Exact dimer ground states of a spin-½ chain with two dimers and a lone spin per cell

Each cell n ∈ ℤ has spins aₙ, bₙ, cₙ, dₙ and fₙ of length ½ (ħ = 1), in that order. With Tₙ = aₙ + bₙ and Uₙ = cₙ + dₙ,

H = D + λV, D = Σₙ [0.5 Tₙ² + 0.5 Uₙ²], V = Σₙ [fₙ·Tₙ₊₁ + bₙ·Uₙ + fₙ·Uₙ − bₙ₊₁·Uₙ].

Singlets on these dimers have energy 0. Bracket the range −λ₋ ≤ λ ≤ λ₊ in which no state is lower.

Bounds are rounded outwards (lower ones down, upper ones up), but values after ≈ are rounded to the nearest. Percentages come from the printed bounds.

If C is a spin, or a sum of spins, outside a dimer of total spin T, and has length at most ℓ, then −r T²/2 ≤ C·T ≤ ℓ T²/2, with r = 1 for ℓ = ½ and ℓ + 1 otherwise, the triplet being the worst case. H ≥ 0 as long as each dimer's term in D pays for its terms in λV.

For λ > 0, the terms of V, grouped by dimer, obey fₙ₋₁·Tₙ ≥ −Tₙ²/2 and (bₙ + fₙ)·Uₙ − bₙ₊₁·Uₙ ≥ −(2 + 1/2) Uₙ²/2, so λ₊ ≥ 2/5. H is also the sum of the translates of

0.5 T₂² + 0.5 U₁² + λ[f₁·T₂ + b₁·U₁ + f₁·U₁ − b₂·U₁],

which on b₁…b₂ first turns negative at |λ| = 0.4639 for total spin 0, 0.6869 for 1 and 1.2418 for 2 (and no sooner for any other), so λ₊ ≥ 0.463.

Any state with ⟨λV⟩ < 0 wins once |λ| > ⟨D⟩/|⟨V⟩|. Trial states that gained little or nothing are left out. As a product state that repeats every two cells, couple a₁ with b₁ to a singlet, so that ⟨a₁·b₁⟩ = −3/4; likewise c₁ with d₁; likewise f₁ with a₂; likewise b₂ with c₂; likewise d₂ with f₂. Per cell this has ⟨D⟩ = 3/4 and ⟨V⟩ = −9/8, so λ₊ ≤ 2/3. The best state of a finite run, with singlets and unpolarized lone spins elsewhere, gives λ₊ ≤ 0.6211 on f₁…f₂ (total spin 0) and 0.5772 on f₁…b₃ (0). Sharing each term among its copies in a cluster, equally or optimally, gives these lower bounds on λ₊:

best cluster tried of each length | equal shares | optimized | short of 0.5772 by | time
b₁…b₂ | 0.463 | 0.463 | 20% | 0.02 s
c₁…d₂ | 0.428 | 0.5710 | 1.1% | 0.03 s
c₁…f₂ | 0.516 | 0.5710 | 1.1% | 0.04 s
c₁…a₃ | 0.516 | 0.5710 | 1.1% | 0.07 s
c₁…b₃ | 0.431 | 0.5759 | 0.23% | 0.2 s
b₁…b₃ | 0.463 | 0.5759 | 0.23% | 0.6 s
c₁…d₃ | 0.438 | 0.5760 | 0.21% | 2 s

So 0.576 ≤ λ₊ ≤ 0.5772. The lower bound comes from the row c₁…d₃, and the upper from the finite run f₁…b₃, by separate certificates that are not printed.

For λ < 0, the terms of −V, grouped by dimer, obey −fₙ₋₁·Tₙ ≥ −(1/2) Tₙ²/2 and bₙ₊₁·Uₙ − (bₙ + fₙ)·Uₙ ≥ −(1 + 1) Uₙ²/2, so λ₋ ≥ 1/2. H is also the sum of the translates of

0.5 T₂² + 0.375 U₁² + 0.125 U₂² + λ[f₁·T₂ + b₂·U₂ + f₁·U₁ − b₂·U₁],

which on c₁…d₂ first turns negative at |λ| = 0.7476 for total spin ½, 0.8071 for 3/2, 0.9639 for 5/2 and 2.0000 for 7/2, so λ₋ ≥ 0.747.

As a product state that repeats every two cells, couple b₁ + c₁ (spin 1) with a₁ to total spin ½, pointing up, so that, for example, ⟨a₁·b₁⟩ = −1/2, ⟨bᶻ₁⟩ = 1/3 and ⟨aᶻ₁⟩ = −1/6; likewise d₁ + a₂ with b₂, pointing up; couple c₂ with d₂ to a singlet, so that ⟨c₂·d₂⟩ = −3/4; point f₁, f₂ up. Per cell this has ⟨D⟩ = 49/72 and ⟨V⟩ = 17/24, so λ₋ ≤ 49/51 ≈ 0.9608. Finite runs give λ₋ ≤ 0.8538 on a₁…b₂ (total spin 3/2), 0.8292 on f₁…b₃ (2) and 0.8089 on a₁…b₃ (0). Matrix-product states of bond dimension χ give λ₋ ≤ 1.3276/1.6670 ≤ 0.7965 (χ = 4), 1.2862/1.6301 ≤ 0.7891 (χ = 8) and 1.2832/1.6301 ≤ 0.7872 (χ = 16). Clusters give these lower bounds on λ₋:

best cluster tried of each length | equal shares | optimized | short of 0.7872 by | time
b₁…b₂ | 0.733 | 0.733 | 6.9% | 0.03 s
c₁…d₂ | 0.5999 | 0.747 | 5.1% | 0.02 s
b₁…d₂ | 0.492 | 0.752 | 4.5% | 0.04 s
a₁…d₂ | 0.473 | 0.752 | 4.5% | 0.07 s
c₁…b₃ | 0.6609 | 0.760 | 3.5% | 0.2 s
b₁…b₃ | 0.733 | 0.763 | 3.1% | 0.6 s
c₁…d₃ | 0.623 | 0.772 | 1.9% | 3 s

So 0.772 ≤ λ₋ ≤ 0.7872. The lower bound comes from the row c₁…d₃, and the upper from the state with χ = 16, by separate certificates that are not printed.